Closing an energy window from both sides: 4 electrons in 5 orbitals of CuB at 3.50 Å

CuB, with its nuclei 3.50 Å apart along z. We keep 4 electrons in 5 atom-centred combinations of RHF/def2-TZVP orbitals, and freeze the other 30. They are 1 = s(B), 2 = s(Cu), 3 = p(B→Cu), 4 = px(B), 5 = py(B).

H = Σ h_pq E_pq + ½ Σ (pq|rs)(E_pq E_rs − δ_qr E_ps), where E_pq = a_p†a_q + b_p†b_q, and a and b annihilate up and down electrons. Our bounds are for this finite model, defined by these rounded integrals, with h_pq = h_qp, (pq|rs) = (qp|rs) = (rs|pq) and all others zero. All energies are in millihartree.
h11 = −1492, h22 = −695, h33 = −1248, h44 = −1267, h55 = −1267, h12 = −31, h13 = −62, h23 = −18
(11|11) = 472, (11|22) = 150, (11|33) = 426, (11|44) = 455, (11|55) = 455, (22|22) = 278, (22|33) = 172, (22|44) = 153, (22|55) = 153, (33|33) = 442, (33|44) = 410, (33|55) = 410, (44|44) = 480, (44|55) = 430, (55|55) = 480
(12|12) = 1, (13|13) = 83, (14|14) = 95, (15|15) = 95, (23|23) = 5, (24|24) = 1, (25|25) = 1, (34|34) = 24, (35|35) = 24, (45|45) = 25
(11|12) = 6, (11|13) = −18, (11|23) = −14, (22|12) = −3, (22|13) = 24, (22|23) = 1, (33|12) = 4, (33|13) = 27, (33|23) = −9, (44|12) = 4, (44|13) = 6, (44|23) = −11, (55|12) = 4, (55|13) = 6, (55|23) = −11
(12|13) = −6, (12|23) = 1, (13|23) = 5, (14|34) = 9, (15|35) = 9, (24|34) = −1, (25|35) = −1

We want a narrow window on the energy E of the lowest singlet. Is the lower bound or the trial state more at fault? The variational 2-RDM (two-electron reduced density matrix) lower bound, or bootstrap, is a semidefinite program. Its unknowns are the one- and two-body moments (expectation values), and it minimizes ⟨H⟩ under conditions that the true state meets. The moments that it finds, the minimizer, need not be those of any state. They can be taken real, and averaged over spin rotations and the changes of orbitals' signs that leave H unchanged. We start with the sum rules ⟨N⟩ = 4, ⟨E_pq N⟩ = 4⟨E_pq⟩ and ⟨S²⟩ = 0, and with ⟨O†O⟩ ≥ 0 for every O that removes two electrons (the P condition), adds two (Q) or moves one (G). At each step we try further conditions, going on to larger ones, up to a limit, if none gains much. We shortlist them by their results, and from that list keep the cheapest that gains at least two thirds as much as the best. We then try some larger trial states, and take the smallest that would gain more than that condition did. As if full CI were out of reach, we allow at most 42 coefficients.

For orbital 1, say, n1 = E11, m1 = 2 − n1, q1 = n1 − 1, S1 is its spin, and z1 and s1 project on zero and single occupation. A configuration lists the number of electrons in each orbital. The upper bound comes from a cheap configuration-interaction (CI) trial state, here CI with a fixed number of electrons in each group of orbitals (2 in {1,5}, 2 in {2,3}, 0 in {4}), at −3262.876. Its main configurations, with their weights rounded down, are 21100 83.4%, 20200 8.1%, 22000 5.0%, 01102 2.8%, 00202 0.26%, 02002 0.18%. We pair the orbitals whose charges are most anticorrelated in the minimizer, and later add configurations in order of their gains in perturbation theory. Numbers are computed in floating point unless they are called proved. Proved bounds are rounded outwards. Unproved energies and gains can be off by 1 in their last digit, as we round them so that they add up. Working uses the printed numbers, an expectation value given without working uses the unrounded moments, and a 0 may be a small number rounded.

Step 1. P, Q and G give −3285.517, which leaves a gap of 22.641. We show a few of the moments, rounded, in units of 10⁻⁴. We mostly pick ones that differ a lot from the trial state's, or that a test below depends on.
moment | meaning | trial state | minimizer
m1 | holes in s(B) | 669 | 1573
n4 | electrons in px(B) | 0 | 1085
z1 | s(B) empty | 335 | 732
m1n4 | holes in s(B) times electrons in px(B) | 0 | 1729
S1·S2 | spin correlation of s(B) and s(Cu) | 0 | −171
E31 | an electron from s(B) to p(B→Cu) | 0 | 570
E41² | a pair from s(B) to px(B) | 0 | −3654
Against the trial state, the minimizer changes the terms of H that move no electrons by +18.07. Among the others, it saves most on moving a pair from s(B) to px(B) (−34.71).

Erdahl's T1 condition is ⟨O†O + OO†⟩ ≥ 0 for any sum O of products of three annihilators. The three-body terms cancel. T2 is like T1, but for products of a creator followed by two annihilators. The negative eigenvalues of the whole T1 matrix, over spin orbitals, add up to −1175 in those units, with most weight on products of the orbitals 223 (21%), 122 (15%), 134 (8%) and 135 (8%). Those of T2 add up to −7761, led by 1†12 (8%), 1†13 (8%), 3†23 (7%) and 3†12 (4%).

To find the numbered tests, we scan thousands of simple inequalities at the minimizer, and pick a few that it breaks, favouring short ones with a large estimated gain.

(1) An odd number of electrons in s(Cu) leaves a net spin. With Y = q2 and T = 2 S1 + S2, Y + 2Tz is odd, so its square is at least 1, and averaging over rotations gives 3Y² + 4T² ≥ 3.
⟨Y²⟩ = ⟨1 − s2⟩ = 10000 − 8810 = 1190
⟨T²⟩ = ⟨3 s1 + ¾ s2 + 4 S1·S2⟩ = 3(109) + ¾(8810) + 4(−171) = 6250.5
⟨3Y² + 4T² − 3⟩ = 3(1190) + 4(6250.5) − 30000 = −1428, which is impossible. The trial state gives 0.

(2) The spin of s(B) can't pair fully with s(Cu) and py(B) at once. They have spin j ≤ 1, and its product with a spin ½ is at least −(j + 1)/2. So S1·(S2 + S5) ≥ −s1.
⟨s1 + S1·S2 + S1·S5⟩ = 109 + (−171) + 14 = −48, which is impossible. The trial state gives 0.

Braces limit O to some orbitals. Three sets in braces give the orbitals for each of O's three factors. Doublet or quartet limits O to that spin. We can ask that a few orbitals have a positive reduced density matrix, with only the electron numbers and spins that the other orbitals can complete. Its higher moments are new unknowns, shared with any other condition on those orbitals.
A condition's cost is its number of Lagrange multipliers: one for an equation or inequality, and r(r + 1)/2 for each spin block with r rows, which makes 1000 for P, Q and G. Its least eigenvalue is that of its matrix at the current minimizer, in the moments' units, with a row for each distinct product of operators. Its gain is the rise in the bound when we add it and solve again. A density matrix has a row for each allowed state. Higher moments are chosen to make the least eigenvalue as large as possible, even where kept conditions share them.
To search for good orbitals for a type of condition, we estimate the gains of many choices, solve with up to three of the most promising, and list the best. Other candidates may just take the orbitals of a numbered test. In all we solve with 10 conditions, and list 6.
condition | cost | least eigenvalue | gain
(2) alone | 1 | – | 0.007
T1 on {2,3} | 3 | −57 | 0.167
density matrix of {1,2} | 15 | −15 | 0.232
(1) for every choice of orbitals | 20 | – | 0.297
quartet T2 on {1,2}†{1,3}{2,3} | 21 | −158 | 1.994
quartet T2 on {1,2,3} | 45 | −290 | 2.127
We keep quartet T2 on {1,2}†{1,3}{2,3}, and the gap falls to 20.647.

We can also lower the upper bound. The trial state has 10 coefficients, one for each spin-adapted configuration, and we try some with more.
trial state | coefficients | fall in energy
the same CI with 01120, 11200 and 00220 added | 13 | 15.511
CISD (up to two electrons moved from 21100) | 37 | 13.270
CI with at most two singly occupied orbitals | 40 | 18.065
multireference CISD (up to two electrons moved from 21100 or 20200) | 40 | 16.219
We move to the same CI with 01120, 11200 and 00220 added, at −3278.387, and the gap falls to 5.136.

Step 2.
moment | meaning | trial state | minimizer
q3 | excess electrons in p(B→Cu) | 404 | 54
s3 | p(B→Cu) singly occupied | 8723 | 8336
S2·S3 | spin correlation of s(Cu) and p(B→Cu) | −6542 | −6311
E41² | a pair from s(B) to px(B) | −3045 | −3552
E51² | a pair from s(B) to py(B) | −3274 | −3552

The negative eigenvalues of T1 add up to −353, led by 223 (34%), 122 (20%), 114 (8%) and 115 (8%). Those of T2 add up to −3157, led by 3†23 (8%), 4†24 (5%), 5†25 (5%) and 2†34 (4%).

(3) The spin of s(Cu) can couple to p(B→Cu) only while that holds one electron, and S2·S3 is −¾ in a singlet and ¼ in a triplet. So S2·S3 ≥ −¾ s3.
⟨¾ s3 + S2·S3⟩ = ¾(8336) + (−6311) = −59, which is impossible. The trial state gives 0.

We solve with 17 conditions, and list 9. From a long list like this one we also drop some at random, but never the best of all.
condition | cost | least eigenvalue | gain
(3) alone | 1 | – | 0.011
T1 on {2,3} | 3 | −19 | 0.026
(3) for every choice of orbitals | 20 | – | 0.149
quartet T2 on {1,2,3} | 45 | −86 | 0.133
quartet T2 on {4,5}†{4,5}{2,3,5} | 55 | −50 | 0.305
density matrix of {1,2,3} | 91 | −9.6 | 0.992
quartet T2 on {1,4,5}†{2,4,5}{3,4,5} | 171 | −50 | 0.312
density matrices of {1,2,3} and {2,4,5} | 182 | −9.6 | 1.969
T1 on {1,2,3,5} | 220 | −72 | 0.431
We keep the density matrices of {1,2,3} and {2,4,5}, and the gap falls to 3.167.

trial state | coefficients | fall in energy
the same CI with 02020, 02200 and 12100 added | 16 | 2.423
the same CI with 02020, 02200, 12100, 11020, 11002, 20020, 20002 and 00022 added | 21 | 2.551
CI with at most two singly occupied orbitals | 40 | 2.554
multireference CISD (up to two electrons moved from 21100 or 20200) | 40 | 0.708
We move to the same CI with 02020, 02200 and 12100 added, at −3280.810, and the gap falls to 0.744.

Step 3.
moment | meaning | trial state | minimizer
q3 | excess electrons in p(B→Cu) | 305 | 219
m1q3 | holes in s(B) times excess electrons in p(B→Cu) | 101 | −21
q3n4 | excess electrons in p(B→Cu) times electrons in px(B) | 13 | −96
E41² | a pair from s(B) to px(B) | −3227 | −3307
E51² | a pair from s(B) to py(B) | −3227 | −3307
Against the trial state, the minimizer changes the terms of H that move no electrons by +1.22. Among the others, it saves most on moving a pair from s(B) to py(B) (−0.76), then a pair from s(B) to px(B) (−0.76).

The negative eigenvalues of T1 add up to −62, led by 115 (47%), 114 (47%), 445 (1%) and 455 (1%). Those of T2 add up to −192, led by 1†11 (14%), 3†13 (9%), 4†44 (6%) and 5†55 (6%).

We solve with 10 conditions, and list 5.
condition | cost | least eigenvalue | gain
density matrix of {1,2,3} | 91 | 0 | 0.000
T1 on {1,3,4,5} | 220 | −14 | 0.003
quartet T2 on {2,3,4,5} | 300 | −0.99 | 0.013
density matrix of {1,3,4,5} | 475 | −1.8 | 0.611
T2 on {4,5}†{4,5}{1,2,3,5} | 570 | −1.0 | 0.013
The last addition has cut the gain of the density matrix of {1,2,3} from 0.992 to 0.000. We keep the density matrix of {1,3,4,5}, and the gap falls to 0.133.

trial state | coefficients | fall in energy
the same CI with 11020, 11002, 20020 and 20002 added | 20 | 0.115
the same CI with 11020, 11002, 20020, 20002, 00022, 10120 and 10102 added | 23 | 0.131
CI with at most two singly occupied orbitals | 40 | 0.131
The condition gained more, so the trial state stays.

We stop here, as the gap is under 0.3.

T2′ extends T2 by letting each of its two squares add its own single annihilators, on any of the same orbitals, to O.
These three additions cost 678. Leaving out each addition in turn would lose 0.000, 0.310 and 0.611. So quartet T2 on {1,2}†{1,3}{2,3} could now be dropped. For comparison, with the last trial state, P, Q and G would leave 3.625 with all of T1 at a cost of 875, or 0.153 with all of T2′ at a cost of 10455.

For the conditions that we kept, the Lagrange multipliers write H as a constant plus terms with nonnegative expectation values (a sum-of-squares certificate, too long to print). Rounding them and the trial state, checking in exact arithmetic and rounding the result outwards proves −3280.943 ≤ E ≤ −3280.810.
Evaluating the certificate in the trial state shows where the remaining gap is, rounded so as to add up: 0.008 in P, 0.003 in G, 0.003 in quartet T2 on {1,2}†{1,3}{2,3}, 0.032 in the density matrices of {1,2,3} and {2,4,5} and 0.087 in the density matrix of {1,3,4,5}. The other condition has under 0.001. Full CI, which is affordable here, gives −3280.941, so 0.131 of the gap is the trial state's own error.